Extended Bose–Hubbard model on the body-centred cubic lattice at fixed chemical potential: moment bootstrap

Each site of the infinite body-centred cubic lattice holds any number of bosons, n = b†b. A site has 8 neighbours.
H = −Σ_⟨ij⟩ (b_i†b_j + h.c.) + ½ Σ_⟨ij⟩ n_i n_j + 3 Σ n_i(n_i − 1) − (11/2) Σ n_i.
Bound e, the lowest energy per site over all particle numbers.

Bounds and proved ranges are rounded outwards (lower ends down, upper ends up). Gaps come from the rounded bounds.

For a first lower bound, dropping (b_i − b_j)†(b_i − b_j) ≥ 0 and n_i n_j ≥ 0 from every bond leaves 3n(n − 1) − (27/2)n on each site. For n = 0, 1, 2, … this convex function starts 0, −27/2, −21, −45/2, −18, −15/2, so e ≥ −45/2.

Trial states give the upper bounds −10.25 from a mean-field product with ⟨n⟩ = 1.48 and |⟨b⟩| = 1.18; −10.29 from a product of clusters of 4 sites.

The bootstrap works with the moments of a large periodic lattice's ground state, which stays a ground state when averaged over the space group, complex conjugation and the global phase. Let 1 be a neighbour of site 0, and average over the choices. Then
e = −(11/2)⟨n⟩ + 3⟨b†²b²⟩ − 8⟨b₀†b₁⟩ + 2⟨n₀n₁⟩.
Minimizing this under constraints that the ground state obeys gives a lower bound. For any operators O, the matrix ⟨O†O′⟩ is positive (positivity), and ⟨[H, O]⟩ = 0 (stationarity). As no O can lower the energy, the matrix G(O, O′) = ½⟨O†[H, O′] + O′†[H, O]⟩ is positive too (stability). For example,
G(b, b) = (11/2)⟨n⟩ − 6⟨b†²b²⟩ + 8⟨b₀†b₁⟩ − 4⟨n₀n₁⟩
G(b†, b†) = −11/2 + (21/2)⟨n⟩ + 6⟨b†²b²⟩ − 8⟨b₀†b₁⟩ + 4⟨n₀n₁⟩
G(n, n) = 8⟨b₀†b₁⟩
G(b², b²) = 5⟨b†²b²⟩ − 12⟨b†³b³⟩ + 16⟨b₀†²b₀b₁⟩ − 8⟨b₀†²b₁†b₀²b₁⟩
G(b†b², b†b²) = −½⟨b†²b²⟩ − (25/2)⟨b†³b³⟩ − 6⟨b†⁴b⁴⟩ + 16⟨b₀†²b₀b₁⟩ − 4⟨b₀†²b₁†b₀²b₁⟩ + 8⟨b₀†³b₀²b₁⟩ − 4⟨b₀†³b₁†b₀³b₁⟩
G(b†², b†²) = −10 + 68⟨n⟩ + 67⟨b†²b²⟩ + 12⟨b†³b³⟩ − 32⟨b₀†b₁⟩ + 32⟨n₀n₁⟩ − 16⟨b₀†²b₀b₁⟩ + 8⟨b₀†²b₁†b₀²b₁⟩
G(b, b†b²) = −½⟨b†²b²⟩ − 6⟨b†³b³⟩ + 8⟨b₀†²b₀b₁⟩ − 4⟨b₀†²b₁†b₀²b₁⟩

The first rung is positivity for the operators 1, b₀², b₀³, and b, b† and n on site 0 and its 8 neighbours. Later rungs add stationarity and stability, which grow with the moments in use, and these groups of operators with their adjoints (not counting any that the first rung has):
hops (16 operators): b_i†b_j, n_j on bonds at site 0
cubics (82 operators): b_i, n_i b_i, n_i b_j, b_i†b_j² on the hops' bonds
pairs (33 operators): b_i², b_i b_j there
quartics (49 operators): b_i†²b_i², b_i†²b_i b_j, n_i n_j there
integers: ⟨O†(n₀ − m)(n₀ − m − 1)O′⟩ is positive, for m = 0…3 and O of degree 2 or less
Each dual certificate is checked in interval arithmetic. Its residual is controlled by a priori bounds ⟨b†ᵏbᵏ⟩ ≤ 3.3, 7.4, 15, 28, … for k = 1, 2, …, which follow from G(bᵏ, bᵏ) ≥ 0.

Each row keeps the earlier constraints. Where there was a choice, the first column shows the gap that each candidate would leave, and the best was taken. Gaps to −10.29 are relative to the size of the best trial state's hopping energy, which is 11.2.
gap if added | added | moments | largest matrix | e ≥ | gap | seconds (other candidates excluded)
– | first rung | 11 | 10 | −13.62 | 30% | 0.02
– | stationarity and stability | 30 | 10 | −13.62 | 30% | 0.02
hops 6.4%, cubics 15%, pairs 30%, quartics 28%, integers 28% | hops | 124 | 26 | −11.01 | 6.4% | 0.08
cubics 4.5%, pairs 5.3%, quartics 4.5%, integers 6.4% | cubics | 157 | 50 | −10.79 | 4.5% | 0.1
pairs 4.3%, quartics 3.8%, integers 4.2% | quartics | 930 | 75 | −10.72 | 3.8% | 4
pairs 3.8%, integers 3.8% | pairs | 930 | 75 | −10.72 | 3.8% | 6
– | integers | 930 | 75 | −10.72 | 3.8% | 5
The last rung has 34 stationarity equations. Its gap is 5.5% without hops, 5.4% without stability, 4.2% without quartics, 4.2% without cubics and still 3.8% without any one of stationarity, integers or pairs.

Some optimal moments of the first and last rungs follow. They are uncertified, and quantities at an optimum use their unrounded values. Extremizing a moment on the last rung, with the energy held below the best trial state's, proves a range for it. A dash marks a first-rung moment that isn't in e, or a range that wasn't calculated.
moment | first rung | last rung | proved range
⟨n⟩ | 1.65 | 1.51 | 1.39 to 1.57
⟨b†²b²⟩ | 1.07 | 1.57 | 1.29 to 1.71
⟨b₀†b₁⟩ | 1.65 | 1.44 | 1.27 to 1.49
⟨n₀n₁⟩ | 2.723 | 2.173 | –
⟨b†³b³⟩ | – | 1.116 | –
At the last optimum, G(b, b†b²)² ≤ G(b, b) G(b†b², b†b²) reads 1.83² ≤ 1.65 × 7.82. The density is strictly between 1 and 2, which excludes a Mott insulator of integer filling. In all, −10.72 ≤ e ≤ −10.29. Fitted to the last rung's moments, the operator A ≈ b₀ + 0.22n₀b₀ − 0.18 Σ_j b_j + 0.015n₀ Σ_j b_j − 0.0031 Σ_j n_j b_j has ⟨A†A⟩ = 0.00060 before rounding, against 1.5 for its first term alone, so its square is a nearly tight constraint.

With stationarity, stability, hops, cubics and quartics added, at other chemical potentials:
coefficient of Σ n | e ≥ | trial state's e | ⟨n⟩
−5/2 | −6.68 | −6.30 | 1.07 to 1.26
−4 | −8.58 | −8.17 | 1.23 to 1.41
−7 | −13.09 | −12.63 | 1.55 to 1.72
−17/2 | −15.70 | −15.22 | 1.71 to 1.87